Local energies for the transverse-field Ising model on a sawtooth ring of three triangles

The bonds ⟨ij⟩ are 1–2, 1–3, 1–5, 1–6, 2–3, 3–4, 3–5, 4–5, 5–6. With Pauli matrices, H = Σ J ZᵢZⱼ − Σ h Xᵢ. Enclose the lowest eigenvalue E₀ for
  (a) J = −1; h = 3 on sites 1, 3, 5 and 2 elsewhere
  (b) J = 1; h = 1

Bounds are rounded outwards (lower ones down, upper ones up). Percentages come from the rounded numbers as printed.

(a) No off-diagonal element is positive, so by Perron–Frobenius some ground state is nonnegative and has every symmetry. Up to the site permutations (1 3 5)(2 4 6) and (1 3)(4 6), and flipping all spins, the amplitudes (with their weights) are ψ₁ on ↑↑↑↑↑↑ (2), ψ₂ on ↓↑↑↑↑↑ (6), ψ₃ on ↑↓↑↑↑↑ (6), ψ₄ on ↓↓↑↑↑↑ (12), ψ₅ on ↓↑↓↑↑↑ (6), ψ₆ on ↓↑↑↓↑↑ (6), ψ₇ on ↑↓↑↓↑↑ (6), ψ₈ on ↓↓↓↑↑↑ (6), ψ₉ on ↓↓↑↓↑↑ (12), ψ₁₀ on ↓↑↓↑↓↑ (2). The weight w counts the configurations that share an amplitude. H is symmetric for the squared norm Σ wψ², and ⟨H⟩ = Σ wψ(Hψ)/Σ wψ². On the amplitudes, H acts as
  (Hψ)₁ = −9ψ₁ − 9ψ₂ − 6ψ₃
  (Hψ)₂ = −3ψ₁ − ψ₂ − 4ψ₄ − 6ψ₅ − 2ψ₆
  (Hψ)₃ = −2ψ₁ − 5ψ₃ − 6ψ₄ − 3ψ₆ − 4ψ₇
  (Hψ)₄ = −2ψ₂ − 3ψ₃ − ψ₄ − 5ψ₈ − 5ψ₉
  (Hψ)₅ = −6ψ₂ + 3ψ₅ − 2ψ₈ − 4ψ₉ − 3ψ₁₀
  (Hψ)₆ = −2ψ₂ − 3ψ₃ + 3ψ₆ − 10ψ₉
  (Hψ)₇ = −4ψ₃ − ψ₇ − 3ψ₈ − 6ψ₉ − 2ψ₁₀
  (Hψ)₈ = −10ψ₄ − 2ψ₅ − 3ψ₇ − ψ₈
  (Hψ)₉ = −5ψ₄ − 2ψ₅ − 5ψ₆ − 3ψ₇ + 3ψ₉
  (Hψ)₁₀ = −9ψ₅ − 6ψ₇ + 3ψ₁₀
The row sums are −24, −16, −20, −16, −12, −12, −16, −16, −12, −12, so E₀ ≥ −24 (Gershgorin).

For any positive ψ, the lowest level is a weighted average of the entry-by-entry ratios Hψ/ψ, as the overlap of ψ with that nonnegative ground state shows. So the least ratio is a lower bound (Barta), while ⟨H⟩ is an upper bound. ψ = (6, 3, 4, 3, 2, 2, 3, 3, 2, 2) gives Hψ = (−105, −49, −68, −46, −32, −32, −44, −46, −32, −30), with ratios of about −17.5, −16.33, −17, −15.33, −16, −16, −14.67, −15.33, −16, −15. The least gives E₀ ≥ −35/2 = −17.5, and ⟨H⟩ = (−1260 − 882 − 1632 − 1656 − 384 − 384 − 792 − 828 − 768 − 120)/(72 + 54 + 96 + 108 + 24 + 24 + 54 + 54 + 48 + 8) = −4353/271 ≤ −16.0627.

ψ = (20, 9, 12, 8, 6, 6, 8, 8, 6, 6) gives Hψ = (−333, −149, −198, −132, −94, −96, −128, −124, −88, −84), with ratios of about −16.65, −16.56, −16.5, −16.5, −15.67, −16, −16, −15.5, −14.67, −14. The least gives E₀ ≥ −16.65, and ⟨H⟩ = (−13320 − 8046 − 14256 − 12672 − 3384 − 3456 − 6144 − 5952 − 6336 − 1008)/(800 + 486 + 864 + 768 + 216 + 216 + 384 + 384 + 432 + 72) ≤ −16.1345.

Hence −16.65 ≤ E₀ ≤ −16.1345, a gap of 7.2% of the trial energy's depth below the best unsymmetrized configuration (at −9). Numerically (uncertified) E₀ ≈ −16.1763, so the lower bound has 92% of the slack.

(b) Now
  (Hψ)₁ = 9ψ₁ − 3ψ₂ − 3ψ₃
  (Hψ)₂ = −ψ₁ + ψ₂ − 2ψ₄ − 2ψ₅ − ψ₆
  (Hψ)₃ = −ψ₁ + 5ψ₃ − 2ψ₄ − ψ₆ − 2ψ₇
  (Hψ)₄ = −ψ₂ − ψ₃ + ψ₄ − 2ψ₈ − 2ψ₉
  (Hψ)₅ = −2ψ₂ − 3ψ₅ − ψ₈ − 2ψ₉ − ψ₁₀
  (Hψ)₆ = −ψ₂ − ψ₃ − 3ψ₆ − 4ψ₉
  (Hψ)₇ = −2ψ₃ + ψ₇ − ψ₈ − 2ψ₉ − ψ₁₀
  (Hψ)₈ = −4ψ₄ − ψ₅ − ψ₇ + ψ₈
  (Hψ)₉ = −2ψ₄ − ψ₅ − 2ψ₆ − ψ₇ − 3ψ₉
  (Hψ)₁₀ = −3ψ₅ − 3ψ₇ − 3ψ₁₀
The row sums are 3, −5, −1, −5, −9, −9, −5, −5, −9, −9, so E₀ ≥ −9.

ψ = (1, 3, 2, 3, 6, 6, 3, 3, 6, 6) gives Hψ = (−6, −22, −9, −20, −45, −47, −22, −18, −45, −45), with ratios of about −6, −7.33, −4.5, −6.67, −7.5, −7.83, −7.33, −6, −7.5, −7.5. The least gives E₀ ≥ −47/6 ≥ −7.8334, and ⟨H⟩ = (−12 − 396 − 108 − 720 − 1620 − 1692 − 396 − 324 − 3240 − 540)/(2 + 54 + 24 + 108 + 216 + 216 + 54 + 54 + 432 + 72) = −1131/154 ≤ −7.3441.

ψ = (2, 7, 4, 6, 14, 15, 7, 6, 14, 14) gives Hψ = (−15, −50, −23, −45, −104, −112, −49, −39, −105, −105), with ratios of about −7.5, −7.14, −5.75, −7.5, −7.43, −7.47, −7, −6.5, −7.5, −7.5. The least gives E₀ ≥ −15/2 = −7.5, and ⟨H⟩ = (−60 − 2100 − 552 − 3240 − 8736 − 10080 − 2058 − 1404 − 17640 − 2940)/(8 + 294 + 96 + 432 + 1176 + 1350 + 294 + 216 + 2352 + 392) = −4881/661 ≤ −7.3842.

Hence −7.5 ≤ E₀ ≤ −7.3842, a gap of 2.6% of the trial energy's depth below the best unsymmetrized configuration (at −3). Numerically E₀ ≈ −7.3943, so the lower bound has 91% of the slack.